LiHe₃⁸⁺ as a butterfly: a lower bound from the local energy, built term by term

An electron moves around these fixed nuclei, with positions (x, y, z) in bohr:
  1: charge 3 at (0, 0.31, −0.14)
  2: charge 2 at (0, −0.69, −0.14)
  3: charge 2 at (0.75, −0.19, 0.31)
  4: charge 2 at (−0.75, −0.19, 0.31)
E is the ground-state energy. In atomic units, without the constant repulsion between the nuclei, H = −∇²/2 + V, where V is the sum over the nuclei of −(charge)/(distance from the nucleus). Write Δ for ∇².
A variational calculation with many Gaussians gives E ≈ −10.97 (computed). The task is to prove a lower bound without a basis set.

Terms that are alike share a coefficient, and are written as sums:
  Σ is over all the nuclei
  Σ_A is over nucleus 1
  Σ_B is over nucleus 2
  Σ_C is over nuclei 3 and 4
  Σ_K is over the pair (1, 2), 1.0 apart
  Σ_L is over the pairs (1, 3) and (1, 4), 1.0 apart
  Σ_M is over the pairs (2, 3) and (2, 4), 1.0 apart
  Σ_T is over the triples (1, 2, 3) and (1, 2, 4)
Inside a sum, a, b and d are the electron's distances from the first, second and third nucleus. So |∇a| = 1 and Δa = 2/a, and c = ∇a·∇b is the cosine of the angle between the directions to the two nuclei. Also r² = x² + y² + z².

The local energy of φ = exp(−S) is
  W = Hφ/φ = V + ΔS/2 − |∇S|²/2.
For any state ψ, integration by parts gives ⟨ψ|H − W|ψ⟩ = ∫|∇ψ − ψ∇φ/φ|²/2 ≥ 0, so E ≥ inf W (Barta's inequality). Here S must be finite inside the region. It may have cusps, but no kink across a surface, which would add a delta function to W. W is concave in the coefficients of S, so optimizing them is a convex problem with one constraint for each configuration, and only a few constraints are active. Adding a multiple of f to S changes W at the rate Δf/2 − ∇S·∇f. It can raise the best bound by at most its coefficient times the sum of these rates, weighted by the active constraints' Lagrange multipliers. Limits are for ε → 0⁺. Where W diverges, the constraint is that its leading coefficient is not negative, and the rates are those of that coefficient. The rates use the printed coefficients. Multipliers and optimized values are only computed. The multipliers add up to 1, apart from those where W diverges, and negligible ones are left out. “Proved” means that W ≥ the bound was verified for all configurations by interval arithmetic on boxes, with 1/r as a coordinate far away, and with each pole bounded through its coefficient. Proved bounds are rounded down, and the gaps and their percentages come from the bounds and E as printed.

Start with S = α Σ_A(a) + β Σ_B(a) + γ Σ_C(a), a product of orbitals on all the nuclei. W's poles at the nuclei must not be negative, so α ≥ 3, β ≥ 2 and γ ≥ 2. But far away all the ∇a are parallel, so |∇S|² tends to at least 81, and the best bound is only −81/2. S needs each cusp only near its own nucleus.

Each new term comes from a scan of simple ones, with additive constants sized from the variational calculation. Every candidate in turn is added, with all the coefficients roughly optimized, and one is picked by how close its bound comes to the computed E, with a penalty for a long formula. The other candidates shown are sampled afterwards, favouring those that gain, but leaving out any that beat it or nearly tie. Pairs of the candidates shown are tried too, though some may be skipped. A pair is kept only if it looks clearly better than those tried that include the term picked and have no tiny coefficient. The search also tries dropping a term that it added earlier, or changing any additive constant in it. These tries are reported only when they are adopted.

Round 1. About 300 candidates are tried for a term δf, including these:
  f = ln(Σ_A(exp(−4a)) + Σ_B(exp(−4a)) + 0.7 Σ_C(exp(−4a))).
  f = Σ_A(ln(1 + a)), Δf = Σ_A(2/(a(1 + a)) − 1/(1 + a)²).
  f = Σ_M(1/(a + b)), Δf = Σ_M(−2/(a(a + b)²) − 2/(b(a + b)²) + 4(1 + c)/(a + b)³).
  f = Σ_C(1/(0.05 + a²)), Δf = Σ_C(8a²/(0.05 + a²)³ − 6/(0.05 + a²)²).
  f = ln(5 Σ_A(exp(−1.5a)) + Σ_B(exp(−1.5a)) + Σ_C(exp(−1.5a))).
  f = ln(Σ_A(exp(−6a)) + Σ_B(exp(−6a)) + 1.5 Σ_C(exp(−6a))).
With all the coefficients optimized again:
  f | best δ | bound
  ln(Σ_A(exp(−4a)) + Σ_B(exp(−4a)) + 0.7 Σ_C(exp(−4a))) | −0.49 | −11.9
  Σ_A(ln(1 + a)) | 2.1 | −30.3
  Σ_M(1/(a + b)) | −0.71 | −30.8
  Σ_C(1/(0.05 + a²)) | no gain (meaning under about 1% of what is left to gain)
  ln(5 Σ_A(exp(−1.5a)) + Σ_B(exp(−1.5a)) + Σ_C(exp(−1.5a))) | −3.4 | −11.4
  ln(Σ_A(exp(−6a)) + Σ_B(exp(−6a)) + 1.5 Σ_C(exp(−6a))) | −0.28 | −13.1
Keep ln(5 Σ_A(exp(−1.5a)) + Σ_B(exp(−1.5a)) + Σ_C(exp(−1.5a))), so that S = α Σ_A(a) + β Σ_B(a) + γ Σ_C(a) + δ ln(5 Σ_A(exp(−1.5a)) + Σ_B(exp(−1.5a)) + Σ_C(exp(−1.5a))).
With δ = −3.4, γ = 0.01, β = 0.16 and α = −1.4, E ≥ −11.4 is proved, which leaves a gap of 0.43 to the computed E.
At the optimum, the active constraints are:
  (1) (0, −0.05, 0.29), 0.56 from nucleus 1: multiplier 0.42
  (2) (0, 0.52, −0.05), 0.23 from nucleus 1: multiplier 0.31
  (3) (0, −0.64, −0.37), 0.24 from nucleus 2: multiplier 0.27

Round 2. About 300 candidates are tried for a term ηf, including these:
  f = Σ_M((a − b)²), Δf = Σ_M(12 − 4a/b − 4b/a − 4c).
  f = Σ_M(1/(0.2 + ab)), Δf = Σ_M(−2a/(b(0.2 + ab)²) − 2b/(a(0.2 + ab)²) − 2c/(0.2 + ab)² + 2a²/(0.2 + ab)³ + 2b²/(0.2 + ab)³ + 4abc/(0.2 + ab)³).
  f = Σ_K(ab/(1 + a + b)), Δf = Σ_K(2a/(b(1 + a + b)) + 2b/(a(1 + a + b)) + 2c/(1 + a + b) − 2a(2 + c)/(1 + a + b)² − 2b(2 + c)/(1 + a + b)² + 4ab(1 + c)/(1 + a + b)³).
  f = z/(0.5 + r²), Δf = 8r²z/(0.5 + r²)³ − 10z/(0.5 + r²)².
  f = x²/(0.5 + r²), Δf = 2/(0.5 + r²) − 14x²/(0.5 + r²)² + 8r²x²/(0.5 + r²)³.
  f = Σ_B(a²/(1 + a)), Δf = Σ_B(6/(1 + a) − 6a/(1 + a)² + 2a²/(1 + a)³).
  f = ln(Σ_A(exp(−3a)) + Σ_B(exp(−3a)) + 30 Σ_C(exp(−3a))).
With all the coefficients optimized again:
  f | rates at (1), (2), (3) | weighted sum | best η | bound
  Σ_M((a − b)²) | 3.4, 0.69, −9.0 | −0.79 | no gain
  Σ_M(1/(0.2 + ab)) | −0.36, 5.5, 8.5 | 3.8 | 0.0040 | −11.370
  Σ_K(ab/(1 + a + b)) | −0.13, 0.22, 0.55 | 0.16 | 0.47 | −11.330
  z/(0.5 + r²) | −6.1, −1.3, 2.3 | −2.3 | −0.050 | −11.287
  x²/(0.5 + r²) | 1.7, 1.3, 0.96 | 1.4 | 0.071 | −11.291
  Σ_B(a²/(1 + a)) | 0.656, −2.06, 1.22 | −0.034 | no gain
  ln(Σ_A(exp(−3a)) + Σ_B(exp(−3a)) + 30 Σ_C(exp(−3a))) | 0.12, 4.2, 3.7 | 2.4 | 0.047 | −11.299
Keep z/(0.5 + r²), so that S = α Σ_A(a) + β Σ_B(a) + γ Σ_C(a) + δ ln(5 Σ_A(exp(−1.5a)) + Σ_B(exp(−1.5a)) + Σ_C(exp(−1.5a))) + ηz/(0.5 + r²).
With η = −0.05, δ = −3.6, γ = −0.054, β = 0.18 and α = −1.6, E ≥ −11.3 is proved, which leaves a gap of 0.33.
At the optimum, the active constraints are:
  (1) (0, 0.51, 0.06), 0.28 from nucleus 1: multiplier 0.34
  (2) (0, −0.57, −0.39), 0.28 from nucleus 2: multiplier 0.27
  (3) (0.3, −0.13, −0.12), 0.53 from nucleus 1: multiplier 0.24
  (4) (0.77, −0.01, 0.29), 0.18 from nucleus 3: multiplier 0.12
  (5) (0, −0.19, 0.21), 0.61 from nuclei 1 and 2: multiplier 0.03

Round 3. About 300 candidates are tried for a term ζf, including these:
  f = x²y²/(0.2 + r²)², Δf = 2x²/(0.2 + r²)² + 2y²/(0.2 + r²)² − 44x²y²/(0.2 + r²)³ + 24r²x²y²/(0.2 + r²)⁴.
  f = Σ_L(1/(0.5 + ab)), Δf = Σ_L(−2a/(b(0.5 + ab)²) − 2b/(a(0.5 + ab)²) − 2c/(0.5 + ab)² + 2a²/(0.5 + ab)³ + 2b²/(0.5 + ab)³ + 4abc/(0.5 + ab)³).
  f = z²/(0.5 + r²), Δf = 2/(0.5 + r²) − 14z²/(0.5 + r²)² + 8r²z²/(0.5 + r²)³.
  f = y²/(0.5 + r²), Δf = 2/(0.5 + r²) − 14y²/(0.5 + r²)² + 8r²y²/(0.5 + r²)³.
  f = ln(Σ(exp(−6a))), for which, with m for the sum, ∇m = Σ((−6 exp(−6a))∇a), Δm = Σ((36 − 12/a) exp(−6a)) and Δf = Δm/m − |∇m|²/m².
  f = x²y²/(0.5 + r²)², Δf = 2x²/(0.5 + r²)² + 2y²/(0.5 + r²)² − 44x²y²/(0.5 + r²)³ + 24r²x²y²/(0.5 + r²)⁴.
  f = Σ_A(ln(1 + a)).
With all the coefficients optimized again:
  f | rates at (1), (2), (3), (4), (5) | weighted sum | best ζ | bound
  x²y²/(0.2 + r²)² | 1.2, 0.71, −0.018, 0.80, 0.46 | 0.71 | 0.017 | −11.28
  Σ_L(1/(0.5 + ab)) | 4.5, 2.5, 0.42, −3.3, −0.030 | 1.9 | 0.029 | −11.25
  z²/(0.5 + r²) | 0.98, −1.3, 1.2, 0.46, −0.026 | 0.32 | no gain
  y²/(0.5 + r²) | −3.6, −0.67, 0.97, 0.88, 0.56 | −1.0 | −0.017 | −11.27
  ln(Σ(exp(−6a))) | −0.044, −8.8, 9.2, −21, 9.4 | −2.4 | no gain
  x²y²/(0.5 + r²)² | 0.45, 0.34, 0.070, 0.44, 0.11 | 0.32 | 0.061 | −11.27
  Σ_A(ln(1 + a)) | −0.22, −0.33, −0.033, −0.23, −0.13 | −0.20 | −0.55 | −11.22
Keep Σ_A(ln(1 + a)), so that S = α Σ_A(a) + β Σ_B(a) + γ Σ_C(a) + δ ln(5 Σ_A(exp(−1.5a)) + Σ_B(exp(−1.5a)) + Σ_C(exp(−1.5a))) + ηz/(0.5 + r²) + ζ Σ_A(ln(1 + a)).
With ζ = −0.5, η = −0.06, δ = −3.7, γ = −0.083, β = 0.195 and α = −1.38, E ≥ −11.24 is proved, which leaves a gap of 0.27.
At the optimum, the active constraints are:
  (1) (0.33, −0.11, −0.13), 0.53 from nucleus 1: multiplier 0.31
  (2) (0, −0.63, −0.47), 0.34 from nucleus 2: multiplier 0.25
  (3) (0, −0.03, 0.42), 0.66 from nucleus 1: multiplier 0.2
  (4) (0.81, 0.04, 0.33), 0.24 from nucleus 3: multiplier 0.16
  (5) (0, 0.41, −0.15), 0.10 from nucleus 1: multiplier 0.08

Round 4. About 290 candidates are tried for a term κf, including these:
  f = ln(1.5 Σ_A(exp(−1.5a)) + Σ_B(exp(−1.5a)) + Σ_C(exp(−1.5a))).
  f = ln(Σ(exp(−1.5a))), for which, with m for the sum, ∇m = Σ((−1.5 exp(−1.5a))∇a), Δm = Σ((2.25 − 3/a) exp(−1.5a)) and Δf = Δm/m − |∇m|²/m².
  f = Σ_T(1/(a + b + d)).
  f = y/√(0.5 + r²), Δf = 3r²y/((0.5 + r²)²√(0.5 + r²)) − 5y/((0.5 + r²)√(0.5 + r²)).
With all the coefficients optimized again:
  f | rates at (1), (2), (3), (4), (5) | weighted sum | best κ | bound
  ln(1.5 Σ_A(exp(−1.5a)) + Σ_B(exp(−1.5a)) + Σ_C(exp(−1.5a))) | −0.47, 1.1, 0.59, −0.12, −5.5 | −0.21 | −0.41 | −11.184
  ln(Σ(exp(−1.5a))) | −0.63, 1.0, 0.46, −0.35, −4.3 | −0.25 | −0.25 | −11.188
  Σ_T(1/(a + b + d)) | −1.0, 1.4, 0.55, 1.1, 0.35 | 0.35 | 0.053 | −11.210
  y/√(0.5 + r²) | 1.5, 0.94, 0.41, −1.5, −4.7 | 0.17 | 0.063 | −11.217
Keep ln(1.5 Σ_A(exp(−1.5a)) + Σ_B(exp(−1.5a)) + Σ_C(exp(−1.5a))), so that S = α Σ_A(a) + β Σ_B(a) + γ Σ_C(a) + δ ln(5 Σ_A(exp(−1.5a)) + Σ_B(exp(−1.5a)) + Σ_C(exp(−1.5a))) + ηz/(0.5 + r²) + ζ Σ_A(ln(1 + a)) + κ ln(1.5 Σ_A(exp(−1.5a)) + Σ_B(exp(−1.5a)) + Σ_C(exp(−1.5a))).
With κ = −0.4, ζ = −0.6, η = −0.07, δ = −3.05, γ = −0.118, β = 0.17 and α = −0.84, E ≥ −11.2 is proved, which leaves a gap of 0.23.
At the optimum, the active constraints are:
  (1) (0, −0.18, 0.45), 0.76 from nuclei 3 and 4: multiplier 0.4
  (2) (0.22, 0.09, −0.29), 0.35 from nucleus 1: multiplier 0.32
  (3) (0, −0.74, −0.46), 0.32 from nucleus 2: multiplier 0.12
  (4) (0, 0.42, −0.17), 0.11 from nucleus 1: multiplier 0.1
  (5) (0.85, −0.02, 0.38), 0.21 from nucleus 3: multiplier 0.06

Round 5. About 260 candidates are tried for a term νf, including these:
  f = ln(0.1 Σ_A(exp(−1.5a)) + Σ_B(exp(−1.5a)) + Σ_C(exp(−1.5a))).
  f = Σ_K(ln(0.05 + ab)), Δf = Σ_K(2a/(b(0.05 + ab)) + 2b/(a(0.05 + ab)) + 2c/(0.05 + ab) − a²/(0.05 + ab)² − b²/(0.05 + ab)² − 2abc/(0.05 + ab)²).
  f = Σ_C(1/(0.5 + a²)), Δf = Σ_C(8a²/(0.5 + a²)³ − 6/(0.5 + a²)²).
  f = Σ_T(ln(a + b + d)).
  f = Σ_M(1/(0.5 + ab)), Δf = Σ_M(−2a/(b(0.5 + ab)²) − 2b/(a(0.5 + ab)²) − 2c/(0.5 + ab)² + 2a²/(0.5 + ab)³ + 2b²/(0.5 + ab)³ + 4abc/(0.5 + ab)³).
  f = Σ_T(abd/(a + b + d)³).
With all the coefficients optimized again:
  f | rates at (1), (2), (3), (4), (5) | weighted sum | best ν | bound
  ln(0.1 Σ_A(exp(−1.5a)) + Σ_B(exp(−1.5a)) + Σ_C(exp(−1.5a))) | 0.086, −0.49, 1.2, 1.9, −0.96 | 0.15 | 0.097 | −11.175
  Σ_K(ln(0.05 + ab)) | −2.5, −1.3, −5.1, 12, −4.0 | −1.1 | no gain
  Σ_C(1/(0.5 + a²)) | −0.38, 0.66, 3.3, 3.6, −3.9 | 0.58 | 0.053 | −11.168
  Σ_T(ln(a + b + d)) | −0.71, 1.1, −3.6, −0.51, −3.2 | −0.61 | −0.080 | −11.149
  Σ_M(1/(0.5 + ab)) | 0.68, −0.31, 5.6, 4.3, 1.4 | 1.4 | 0.041 | −11.134
  Σ_T(abd/(a + b + d)³) | −0.11, −0.16, −0.080, 0.58, 0.030 | −0.045 | −0.44 | −11.173
Keep Σ_M(1/(0.5 + ab)), so that S = α Σ_A(a) + β Σ_B(a) + γ Σ_C(a) + δ ln(5 Σ_A(exp(−1.5a)) + Σ_B(exp(−1.5a)) + Σ_C(exp(−1.5a))) + ηz/(0.5 + r²) + ζ Σ_A(ln(1 + a)) + κ ln(1.5 Σ_A(exp(−1.5a)) + Σ_B(exp(−1.5a)) + Σ_C(exp(−1.5a))) + ν Σ_M(1/(0.5 + ab)).
With ν = 0.04, κ = −0.5, ζ = −0.65, η = −0.063, δ = −2.95, γ = −0.086, β = 0.18 and α = −0.76, E ≥ −11.14 is proved, which leaves a gap of 0.17.
At the optimum, the active constraints with the largest multipliers are:
  (1) (0, 0.18, 0.6), 0.75 from nucleus 1: multiplier 0.35
  (2) (0.22, 0.01, −0.28), 0.40 from nucleus 1: multiplier 0.31
  (3) (0, −0.26, 0.36), 0.66 from nucleus 2: multiplier 0.16
  (4) (0, 0.41, −0.19), 0.11 from nucleus 1: multiplier 0.11

Round 6. About 260 candidates are tried for a term τf, including these:
  f = Σ_C(1/(0.5 + a²)).
  f = y²/√(0.05 + r²), Δf = −7y²/((0.05 + r²)√(0.05 + r²)) + 3r²y²/((0.05 + r²)²√(0.05 + r²)) + 2/√(0.05 + r²).
  f = ln(Σ_A(exp(−2.5a)) + Σ_B(exp(−2.5a)) + 30 Σ_C(exp(−2.5a))).
  f = Σ_L(b/(1 + a)), Δf = Σ_L(2/(b(1 + a)) − 2b/(a(1 + a)²) − 2c/(1 + a)² + 2b/(1 + a)³).
  f = Σ_M((a − b)³), Δf = Σ_M(−6a²/b + 30a + 6b²/a − 30b − 12ac + 12bc).
  f = Σ_L(ln(a² + b²)), Δf = Σ_L(12/(a² + b²) − 4a²/(a² + b²)² − 4b²/(a² + b²)² − 8abc/(a² + b²)²).
  f = Σ_M((a − b)²/(a + b)²), Δf = Σ_M(4(a − b)/(a(a + b)²) − 4(a − b)/(b(a + b)²) + 4(1 − c)/(a + b)² − 4(a − b)²/(a(a + b)³) − 4(a − b)²/(b(a + b)³) + 12(1 + c)(a − b)²/(a + b)⁴).
With all the coefficients optimized again:
  f | best τ | bound
  Σ_C(1/(0.5 + a²)) | 0.036 | −11.113
  y²/√(0.05 + r²) | 0.0079 | −11.131
  ln(Σ_A(exp(−2.5a)) + Σ_B(exp(−2.5a)) + 30 Σ_C(exp(−2.5a))) | 0.053 | −11.104
  Σ_L(b/(1 + a)) | −0.054 | −11.116
  Σ_M((a − b)³) | no gain
  Σ_L(ln(a² + b²)) | −0.013 | −11.120
  Σ_M((a − b)²/(a + b)²) | no gain
Keep ln(Σ_A(exp(−2.5a)) + Σ_B(exp(−2.5a)) + 30 Σ_C(exp(−2.5a))), so that S = α Σ_A(a) + β Σ_B(a) + γ Σ_C(a) + δ ln(5 Σ_A(exp(−1.5a)) + Σ_B(exp(−1.5a)) + Σ_C(exp(−1.5a))) + ηz/(0.5 + r²) + ζ Σ_A(ln(1 + a)) + κ ln(1.5 Σ_A(exp(−1.5a)) + Σ_B(exp(−1.5a)) + Σ_C(exp(−1.5a))) + ν Σ_M(1/(0.5 + ab)) + τ ln(Σ_A(exp(−2.5a)) + Σ_B(exp(−2.5a)) + 30 Σ_C(exp(−2.5a))).
With τ = 0.05, ν = 0.035, κ = −0.9, ζ = −0.67, η = −0.036, δ = −2.46, γ = −0.04, β = 0.103 and α = −0.5, E ≥ −11.107 is proved, which leaves a gap of 0.14.

In all, S = −0.5 Σ_A(a) + 0.103 Σ_B(a) − 0.04 Σ_C(a) − 2.46 ln(5 Σ_A(exp(−1.5a)) + Σ_B(exp(−1.5a)) + Σ_C(exp(−1.5a))) − 0.036z/(0.5 + r²) − 0.67 Σ_A(ln(1 + a)) − 0.9 ln(1.5 Σ_A(exp(−1.5a)) + Σ_B(exp(−1.5a)) + Σ_C(exp(−1.5a))) + 0.035 Σ_M(1/(0.5 + ab)) + 0.05 ln(Σ_A(exp(−2.5a)) + Σ_B(exp(−2.5a)) + 30 Σ_C(exp(−2.5a)))
gives E ≥ −11.107. The gap is 1.2% of the binding energy, −E.